Sharing the kinetic energy among the terms of the potential ln r + 10r² + r³ in four dimensions

In the continuum in four dimensions, H = −∇² + V(r) (ħ = 1, mass ½), with V(r) = ln r + 10r² + r³. Bound the lowest level E for ℓ = 0, ℓ = 2 and ℓ = 4 by splitting H into three one-term problems. Errors, in brackets, are relative to the kinetic energy.

Bounds are rounded outwards (lower ones down, upper ones up), and the scaled levels ε are rounded down. Errors come from the printed numbers.

Give each term a share x of T = −∇². The lowest level of a sum is at least the sum of the lowest levels, which by scaling are [ε − ½ ln(1/x)] for ln r, √10 √x ε for 10r² and x^(3/5) ε for r³. Each ε is the level for coefficients of unit size. It depends on λ, where the centrifugal term is (λ² − ¼)/r². For r², ε = 2 + 2λ. Validated node counts bound ε from below in the other cases. The best shares make ⟨T⟩ equal in the pieces' own ground states. Next, λ²/r² can have its own shares y, so that a piece's kinetic part is proportional to x(−d²/dr² − 1/(4r²)) + yλ²/r², and its own λ is λ√(y/x). The best y make the pieces agree on ⟨1/r²⟩ too. Moments are uncertified, as is a piece's slack, which is its energy in the true state minus its lowest level. Errors are measured from the middle of the true level's interval.

For ℓ = 0, λ = 1, and the true level has 12.806571 < E < 12.806572, ⟨T⟩ ≈ 6.99 and ⟨1/r²⟩ ≈ 3.51. With ε = 1.38618, 4 and 4.78991, equal shares give 0.837 + 7.303 + 2.478, or E ≥ 10.61 (31%), and ⟨T⟩ ≈ 1.50, 11.0 and 4.46. Shares 0.0716, 0.8194 and 0.109 give 0.0678 + 11.4501 + 1.2670, or E ≥ 12.784 (0.32%), with ⟨T⟩ ≈ 6.98, 6.99 and 6.97, and ⟨1/r²⟩ ≈ 4.05, 3.49 and 3.33. With both kinds of share:
term | x | y | own λ | ε | level | ⟨1/r²⟩ | share of slack
ln r | 0.05 | 0.0931 | 1.3646 | 1.57819 | 0.08032 | 3.51 | 73%
10r² | 0.83 | 0.8089 | 0.98721 | 3.97441 | 11.45016 | 3.52 | 1%
r³ | 0.12 | 0.098 | 0.90370 | 4.52673 | 1.26851 | 3.52 | 26%
This sums to E ≥ 12.7989 (0.11%), so y removes 66% of the error. The radial function exp(−½(r/b)²) has ⟨H⟩ ≈ 2/b² + 0.2113922 + ln b + 20b² + 3.32335b³. At b = 0.535 that is 6.987510 − 0.414096 + 5.724500 + 0.508906, so E ≤ 12.80682 (0.0036%).

For ℓ = 2, λ = 3, and the true level has 26.762221 < E < 26.762222, ⟨T⟩ ≈ 14.0 and ⟨1/r²⟩ ≈ 1.16. With ε = 2.15784, 8 and 10.6924, equal shares give 1.61 + 14.61 + 5.53, or E ≥ 21.7 (36%), and ⟨T⟩ ≈ 1.50, 21.9 and 9.96. Shares 0.0358, 0.8212 and 0.143 give 0.4929 + 22.9253 + 3.3287, or E ≥ 26.746 (0.12%), with ⟨T⟩ ≈ 14.0, 14.0 and 14.0, and ⟨1/r²⟩ ≈ 1.25, 1.16 and 1.13. With both kinds of share:
term | x | y | own λ | ε | level | ⟨1/r²⟩
ln r | 0.021 | 0.0409 | 4.1867 | 2.43513 | 0.50351 | 1.16
10r² | 0.819 | 0.8231 | 3.0075 | 8.01499 | 22.93744 | 1.16
r³ | 0.16 | 0.136 | 2.7659 | 9.96481 | 3.31849 | 1.16
This sums to E ≥ 26.7594 (0.020%), so y removes 83% of the error. The radial function r² exp(−½(r/b)²) has ⟨H⟩ ≈ 4/b² + 0.628059 + ln b + 40b² + 8.723796b³. At b = 0.535 that is 13.975020 + 0.002570 + 11.449000 + 1.335878, so E ≤ 26.76247 (0.0018%).

For ℓ = 4, λ = 5, and the true level has 40.749823 < E < 40.749824, ⟨T⟩ ≈ 21.1 and ⟨1/r²⟩ ≈ 0.702. With ε = 2.58871, 12 and 17.2122, equal shares give 2.04 + 21.91 + 8.90, or E ≥ 32.8 (38%), and ⟨T⟩ ≈ 1.50, 32.9 and 16.0. Shares 0.0237, 0.8083 and 0.168 give 0.7176 + 34.1167 + 5.9023, or E ≥ 40.736 (0.066%), with ⟨T⟩ ≈ 21.1, 21.1 and 21.1, and ⟨1/r²⟩ ≈ 0.739, 0.703 and 0.690. With both kinds of share:
term | x | y | own λ | ε | level | ⟨1/r²⟩
ln r | 0.013 | 0.0259 | 7.0575 | 2.89637 | 0.72497 | 0.702
10r² | 0.797 | 0.8121 | 5.0471 | 12.0942 | 34.14336 | 0.702
r³ | 0.19 | 0.162 | 4.6169 | 15.9252 | 5.87945 | 0.702
This sums to E ≥ 40.7477 (0.010%), so y removes 85% of the error. The radial function r⁴ exp(−½(r/b)²) has ⟨H⟩ ≈ 6/b² + 0.853059 + ln b + 60b² + 15.593786b³. At b = 0.533 that is 21.120142 + 0.223825 + 17.045340 + 2.361202, so E ≤ 40.75051 (0.0033%).